43 particles with the inverse-cube repulsion 1/r³ in a periodic 2D cell

43 identical classical particles lie in a periodic cell of area 43, which is a √3 : 2 rectangle. They and their images interact by v(r) = 1/r³. Enclose e₀, the least value of the energy per particle e.

Bounds, including those on the frustration, are rounded outwards (lower ones down, upper ones up). Gaps come from the printed bounds.

The edges are 6.102, 7.046, and the wave exp(2πik·x) with indices (n₁ n₂) has k² = q/148.956, where q = 4n₁² + 3n₂². Take Ewald's split v = s + w with s = ∫ exp(−τr²) τ^(1/2) dτ/Γ(3/2) over τ > π, and let a hat denote the Fourier transform. Then e = b + ½ Σ s(r) + ½ Σ m ŵ(k). The first sum is over a particle's partners and images, averaged over particles, and the second over k ≠ 0, with m = |Σ exp(2πik·x)|²/1849. The constant is b = [ŵ(0) − w(0)]/2 = 4.18879. Both sums are nonnegative, so e₀ ≥ 4.188.

A Bravais lattice fits if its reciprocal basis has integer indices with determinant ±43. The best found are:
basis | q | first three r (partners) | ½ Σ s | ½ Σ m ŵ | e, at most
(5 4) (2 −7) | 148, 163 | 0.997 (2), 1.046 (2), 1.224 (2) | 0.1812 | 0.1160 | 4.4860
(4 5) (3 −7) | 139, 183 | 0.966 (2), 1.108 (2), 1.182 (2) | 0.18949 | 0.11993 | 4.4983
(6 −1) (1 7) | 147, 151 | 0.993 (2), 1.007 (2), 1.4 (2) | 0.201383 | 0.126831 | 4.5171
(5 −3) (1 8) | 127, 196 | 0.923 (2), 1.147 (2), 1.213 (2) | 0.229 | 0.140 | 4.558
The best of 304 numerical descents is lower by 0.0114. A particle's nearest partners average 4.33 at 0.97–1.10, 0.74 at 1.11–1.13, 0.093 at 1.16, 0.37 at 1.17–1.19, 0.093 at 1.21 and 0.093 at 1.23, and its verified energy gives e₀ ≤ 4.4746.

Following Delsarte and Yudin, move a function g(x) = Σ g_k cos(2πk·x)/43 from the first sum to the second. Both stay nonnegative if g lies below s summed over images and g_k ≥ −ŵ(k), and the bound rises by [g₀ − g(0)]/2. Linear programs find g, and Taylor bounds on boxes prove the inequality. Gaps are relative to the 0.286 between b and the upper bound. Unused waves have g_k = 0, so their ½ Σ m ŵ is dropped, which is listed for the best trial on the same scale. The relaxed (dual) optimum can give an unused wave an impossible m ≤ −0.002, and the first with k² < 5.5 is named.
q up to | waves | lower bound | gap | dropped | violated | seconds
48 | 46 | 4.217 | 90% | 39% | m(1 4) = −0.47 | 0.1
100 | 88 | 4.310 | 58% | 38% | m(5 1) = −0.30 | 0.4
163 | 150 | 4.344 | 46% | 22% | m(5 6) = −0.15 | 0.7
331 | 298 | 4.4465 | 9.8% | under 0.1% | m(3 10) = −0.18 | 0.7
499 | 454 | 4.4506 | 8.4% | under 0.1% | m(10 6) = −0.045 | 1.6
739 | 672 | 4.4509 | 8.3% | under 0.1% | m(13 5) = −0.015 | 1.8
So 4.4509 ≤ e₀ ≤ 4.4746.

Some waves of the best certificate, with m averaged over those related by symmetry (uncertified; 0 means zero within the solvers' tolerance):
indices | number | q | k | ŵ | ŵ + g_k | m, relaxed | m, trial
(0 1) | 2 | 3 | 0.142 | 7.75 | 8.46 | 0 | 4×10⁻⁶
(1 0) | 2 | 4 | 0.164 | 7.14 | 7.84 | 0 | 0.0001
(1 1) | 4 | 7 | 0.217 | 5.82 | 6.45 | 0 | 4×10⁻⁵
(4 2) | 4 | 76 | 0.714 | 0.461 | 0.411 | 0 | 0.0015
(4 5) | 4 | 139 | 0.966 | 0.0803 | 0.013 | 0 | 0.046
(3 6) | 4 | 144 | 0.983 | 0.0704 | 0.0066 | 0 | 0.019
(6 0) | 2 | 144 | 0.983 | 0.0704 | 0 | 0.028 | 6×10⁻⁵
(0 7) | 2 | 147 | 0.993 | 0.0651 | 0.0020 | 0 | 0.32
(6 1) | 4 | 147 | 0.993 | 0.0651 | 7.4×10⁻⁵ | 0 | 0.0003
(5 4) | 4 | 148 | 0.997 | 0.0634 | 0.0046 | 0 | 0.019
(1 7) | 4 | 151 | 1.007 | 0.0586 | 0 | 0.084 | 0.058
(6 2) | 4 | 156 | 1.023 | 0.0515 | 0 | 0.12 | 0.0080
(2 7) | 4 | 163 | 1.046 | 0.0430 | 0 | 0.16 | 0.014
(6 3) | 4 | 171 | 1.071 | 0.0350 | 0 | 0.30 | 0.47
(4 6) | 4 | 172 | 1.075 | 0.0341 | 0 | 0.17 | 0.0099
(5 5) | 4 | 175 | 1.084 | 0.0316 | 0 | 0.28 | 0.18
(3 7) | 4 | 183 | 1.108 | 0.0258 | 0 | 0.084 | 1×10⁻⁵
(0 8) | 2 | 192 | 1.135 | 0.0205 | 0 | 0.17 | 0.049
(6 4) | 4 | 192 | 1.135 | 0.0205 | 0.00095 | 0 | 0.20
(1 8) | 4 | 196 | 1.147 | 0.0186 | 0 | 0.099 | 0.17
(7 0) | 2 | 196 | 1.147 | 0.0186 | 0 | 0.14 | 1×10⁻⁵
Over all waves, and from unrounded values, the trial's ½ Σ (ŵ + g_k) m is 50% of the gap, with 5% from (4 2), and its pairs' s − g is the rest.

The infinite triangular crystal has e = 4.4464. This cell provably frustrates it, by between 0.0045 and 0.029 per particle.